Lowest level of a polyomino of 15 squares with repulsive, free and hard walls

· · · A · ·
· · · B C ·
· D E F G H
I J K L · ·
M N · O · ·

In the union of these 15 unit squares, a particle has the energy ∫|∇ψ|² + ∮αψ², so that ∂ψ/∂n + αψ = 0 on the boundary. Here α = ∞ (hard, ψ = 0) along the top of I and the bottom of K; α = 0 (free, or Neumann) along the bottom of GH, the right of C and the right of H; and α = 5 on every other wall. Bound the lowest eigenvalue λ, in the continuum. Also bound s = ∫ψ² over the walls with α = 5, for the normalized ground state.

Bounds are rounded outwards (lower ones down, upper ones up). Gaps and the bounds on s come from the printed numbers.

Along a straight run of squares, the energy per unit probability is at least the lowest level of an interval with the same length and end coefficients.

direction | runs | length | α at the ends | level ≥
along x | A, O | 1 | 5, 5 | 5.218
along x | BC | 2 | 0, 5 | 0.510
along x | DEFGH | 5 | 0, 5 | 0.091
along x | IJKL | 4 | 5, 5 | 0.510
along x | MN | 2 | 5, 5 | 1.726
along y | ABFLO | 5 | 5, 5 | 0.338
along y | CG | 2 | 0, 5 | 0.510
along y | DJN | 3 | 5, 5 | 0.856
along y | EK, IM | 2 | 5, ∞ | 2.048
along y | H | 1 | 0, 5 | 1.726

No square's two runs are cheaper than F's, so slicing gives λ ≥ 0.429.

From above, try a piecewise bilinear ψ with these corner values:

 ·  ·  ·  0  0  ·  ·
 ·  ·  ·  1  2  2  ·
 ·  0  0  2 10  7  3
 0  0  2  5  5 16 17
 0  0  0  0  0  ·  ·
 0  0  0  0  0  ·  ·

Summed over A to O, ∫|∇ψ|² = (16 + 292 + 276 + 16 + 76 + 166 + 316 + 832 + 0 + 16 + 96 + 150 + 0 + 0 + 0)/6 = 1126/3 and ∫ψ² = (28 + 640 + 1128 + 16 + 220 + 1156 + 3358 + 4570 + 0 + 16 + 156 + 300 + 0 + 0 + 0)/36 = 2897/9. The integral of ψ² is 44 where α = 5. So λ ≤ 5358/2897 ≤ 1.850.

Hersch's method gives each shared edge its own number p, and adds p∫ψ² over that edge to the energy on one side and −p∫ψ² on the other, which changes nothing in total. Each square then separates into intervals with these Robin coefficients at their ends (α at walls), and λ is at least the lowest square's level. The table gives each interval's two coefficients and its ground state, with rounded constants and coordinates measured within the square, and adds up the exact levels, each rounded down.

square | x ends: ground state | y ends: ground state | level ≥
A | (5, 5): sin(2.28x + 0.43) | (−2, 5): sinh(1.97(1−y) + 0.42) | 5.218 − 3.866 = 1.352
B | (5, −0.3): sin(1.09x + 0.21) | (−0.6, 2): sin(0.369(1−y) + 0.18) | 1.182 + 0.135 = 1.317
C | (0.3, 0): cos(0.522(1−x)) | (−0.4, 5): sin(0.992(1−y) + 0.20) | 0.272 + 0.983 = 1.255
D | (5, −0.9): sinh(0.412x + 0.083) | (−0.1, 5): sin(1.25(1−y) + 0.24) | −0.171 + 1.553 = 1.382
E | (0.9, −0.9): exp(0.9x) | (0.2, 5): sin(1.43(1−y) + 0.28) | −0.810 + 2.047 = 1.237
F | (0.9, −0.6): sinh(0.467x + 0.58) | (1.2, 0.6): cos(1.23y − 0.77) | −0.219 + 1.508 = 1.289
G | (0.6, 0.4): cos(0.956x − 0.56) | (0, 0.4): cos(0.593y) | 0.914 + 0.351 = 1.265
H | (−0.4, 0): cosh(0.678(1−x)) | (0, 5): cos(1.31y) | −0.460 + 1.726 = 1.266
I | (5, −1.5): sinh(1.40x + 0.29) | (0.4, ∞): sin(1.79(1−y)) | −1.963 + 3.206 = 1.243
J | (1.5, −0.4): sin(0.603x + 0.38) | (1.3, 0.1): cos(1.01y − 0.91) | 0.363 + 1.018 = 1.381
K | (0.4, −0.7): cosh(0.801x + 0.55) | (∞, −0.2): sin(1.43y) | −0.642 + 2.050 = 1.408
L | (0.7, 5): sin(1.65(1−x) + 0.32) | (2, −1.2): sinh(1.13y + 0.64) | 2.730 − 1.284 = 1.446
M | (5, −0.7): sin(0.570x + 0.11) | (5, −0.4): sin(0.992y + 0.20) | 0.324 + 0.983 = 1.307
N | (0.7, 5): sin(1.65(1−x) + 0.32) | (5, −1.3): sinh(1.14y + 0.23) | 2.730 − 1.310 = 1.420
O | (5, 5): sin(2.28x + 0.43) | (5, −2): sinh(1.97y + 0.42) | 5.218 − 3.866 = 1.352

Hence λ ≥ 1.237, set by E. Subdividing tightens this. Each row below uses the optimal p on its grid for the lower bound, and Rayleigh–Ritz with piecewise biquadratic functions for the upper one. Graded parts grow as 1:3:5:… from both ends.

parts per side | numbers p | functions | lower | upper | gap/upper | time
1 | 18 | 79 | 1.281 | 1.474 | 13% | 8 ms
2 equal | 96 | 279 | 1.340 | 1.441 | 7.0% | 20 ms
4 graded | 432 | 1039 | 1.391 | 1.422 | 2.2% | 50 ms
8 graded | 1824 | 3999 | 1.4094 | 1.4178 | 0.59% | 0.2 s
16 graded | 7488 | 15679 | 1.4147 | 1.4171 | 0.17% | 1.0 s

If α = 5 is changed to β, the old ground state shows that the new level is at most 1.4171 + (β − 5)s.

β | lower | upper | hence
2.5 | 1.1273 | 1.1297 | s ≤ 0.116
4.5 | 1.3725 | 1.3762 | s ≤ 0.0892
5.5 | 1.4489 | 1.4533 | s ≥ 0.0636
7.5 | 1.5566 | 1.5621 | s ≥ 0.0558

The best biquadratic trial state has s = 0.0767, with 53.4% along the top of H, 15.2% along the top of C, 13.9% along the right of LO, 9.0% along the left of AB and 8.5% along the other nine.